Replacing the long-range repulsion in a C₁₂H₁₂ hydrocarbon with one hexagon by a short-range lower bound

The molecule is C₁₂H₁₂, with the SMILES C=CC=C(C=C)c1ccccc1. Its 12 carbons, numbered in that order, have one π orbital each, and the 12 bonds are 1–2–3–4–5–6, 7–8–9–10–11–12, 4–7 and 7–12. The Hamiltonian is H = −Σ tᵢⱼhᵢⱼ + U Σ nᵢ↑nᵢ↓ + Σ Vᵢⱼ(nᵢ − 1)(nⱼ − 1), where hᵢⱼ = Σσ (c†ᵢσ cⱼσ + h.c.) hops along a bond. The hopping tᵢⱼ is 2.6 eV on 1–2, 3–4 and 5–6, 2.2 eV on 2–3, 4–5 and 4–7, and 2.4 eV on the other bonds, with U = 11.13 eV. The geometry is idealized as flat, with bonds of 1.4 Å, regular rings, radial bonds from the rings and 120° angles in the chains; 1–2–3–4, 2–3–4–7, 7–4–5–6 and 3–4–7–8 are trans. The last sum has each pair of atoms once. At r Å apart, Vᵢⱼ is the Mataga–Nishimoto form U/(1 + Ur/14.4) rounded to 0.01 eV, which at the shortest distances gives 5.35 eV at 1.40 Å, 3.87 eV at 2.425 Å and 3.52 eV at 2.80 Å.

E₀ is the lowest energy of this finite Pariser–Parr–Pople model with 12 π electrons. How much of the repulsion can a short-range model keep, while staying below it as an operator?

Bounds are rounded outwards (lower ones down, upper ones up), and the uniform repulsion W is rounded down. Errors come from the printed numbers.

Up to one-body terms the repulsion is ½Σᵢⱼ Vᵢⱼnᵢnⱼ, with Vᵢᵢ = U. Some of its rows are:
atom 1: 11.13, 5.35, 3.87, 2.88, 2.62, 2.88, 2.34, 1.95, 1.68, 1.65, 1.87, 2.27
atom 2: 5.35, 11.13, 5.35, 3.87, 3.52, 3.87, 2.88, 2.34, 1.95, 1.87, 2.09, 2.62
atom 3: 3.87, 5.35, 11.13, 5.35, 3.87, 3.52, 3.87, 2.88, 2.34, 2.27, 2.62, 3.52
atom 4: 2.88, 3.87, 5.35, 11.13, 5.35, 3.87, 5.35, 3.87, 2.88, 2.62, 2.88, 3.87
atom 5: 2.62, 3.52, 3.87, 5.35, 11.13, 5.35, 3.87, 3.52, 2.62, 2.27, 2.34, 2.88
atom 6: 2.88, 3.87, 3.52, 3.87, 5.35, 11.13, 2.88, 2.62, 2.09, 1.87, 1.95, 2.34

Put xᵢ = nᵢ − 1, so that Σxᵢ = 0; all eigenvalues below are on such neutral vectors. If V − W is positive semidefinite on them, dropping ½x·(V − W)x can only lower the energy. This is Onsager's argument, and it leaves the repulsion W and a one-body potential. The simpler model's ground state, tried in the full H, also gives an upper bound. A uniform on-site W can be as large as V's least eigenvalue, 4.501 eV, whose charge pattern is (0.03, −0.10, 0.24, −0.46, 0.23, −0.07, 0.53, −0.33, 0.24, −0.22, 0.24, −0.33). With W = 4.5 eV, the dropped term's mean in H's numerical ground state is spread over V's eigenvectors as follows.

eigenvalue v | ⟨x²⟩ along it | ½(v − 4.5)⟨x²⟩
4.501 | 0.6079 | 0.0003
4.827 | 0.5643 | 0.092
5.148 | 0.4605 | 0.149
5.370 | 0.4685 | 0.204
5.451 | 0.4677 | 0.222
6.118 | 0.4420 | 0.358
7.206 | 0.2264 | 0.306
8.689 | 0.1649 | 0.345
9.584 | 0.1648 | 0.419
11.117 | 0.1154 | 0.382
17.231 | 0.0292 | 0.186

A small semidefinite program then chooses, for each of three ranges, a W that is positive semidefinite on neutral vectors and makes that mean nearly least, and V − W ⪰ 0 is checked exactly after rounding. The longest-ranged W is not shown. The table has each entry where some W isn't 0.

atom or pair | V | W on-site | W up to one bond
1 | 11.13 | 6.51 | 6.58
2 | 11.13 | 4.56 | 4.98
3 | 11.13 | 4.84 | 6.22
4 | 11.13 | 4.38 | 5.45
5 | 11.13 | 3.79 | 6.71
6 | 11.13 | 6.84 | 7.55
7 | 11.13 | 3.87 | 6.03
8 | 11.13 | 4.89 | 6.49
9 | 11.13 | 4.56 | 7.12
10 | 11.13 | 4.63 | 6.92
11 | 11.13 | 4.72 | 7.10
12 | 11.13 | 4.62 | 6.50
1–2 | 5.35 | 0 | 0.18
2–3 | 5.35 | 0 | 0.60
3–4 | 5.35 | 0 | 0.60
4–5 | 5.35 | 0 | 0.61
4–7 | 5.35 | 0 | 0.61
5–6 | 5.35 | 0 | 1.69
7–8 | 5.35 | 0 | 1.03
7–12 | 5.35 | 0 | 1.09
8–9 | 5.35 | 0 | 1.53
9–10 | 5.35 | 0 | 1.53
10–11 | 5.35 | 0 | 1.54
11–12 | 5.35 | 0 | 1.49

Each interacting model's energy is certified by Barta's inequality in Lieb's cone of spin-reflection-positive states, in about 4.8 s. The best determinant found, which breaks spin symmetry with |n↑ − n↓| up to 0.61, gives −19.921 eV, which is 3.000 eV above the last row's upper bound. Errors are measured from that bound, as shares of this correlation energy.

W | largest eigenvalue of V − W | dropped term's mean in H's state | Σ⟨nᵢ↑nᵢ↓⟩ in the simpler model | E₀ ≥ | E₀ ≤ | lower bound's error
none (Hartree) | 17.23 | 11.015 | 3.00 | −37.467 | −19.353 | 485%
uniform on-site | 12.73 | 2.663 | 2.14 | −25.908 | −22.545 | 100%
on-site | 12.30 | 2.130 | 2.06 | −25.306 | −22.624 | 80%
up to one bond | 9.04 | 0.896 | 1.95 | −23.873 | −22.859 | 32%
up to two bonds | 6.46 | 0.422 | 1.90 | −23.361 | −22.903 | 15%
all of V | 0.00 | 0.000 | 1.86 | −22.922 | −22.921 | –

Cutting V off in the fluctuations x, while keeping the one-body potential, isn't safe. Taking U alone or U and the bonds' Vᵢⱼ as W leaves least eigenvalues of −6.63 and −8.24 eV in V − W, and gives energies of about −15.555 and −23.472 eV, the first of which is above E₀.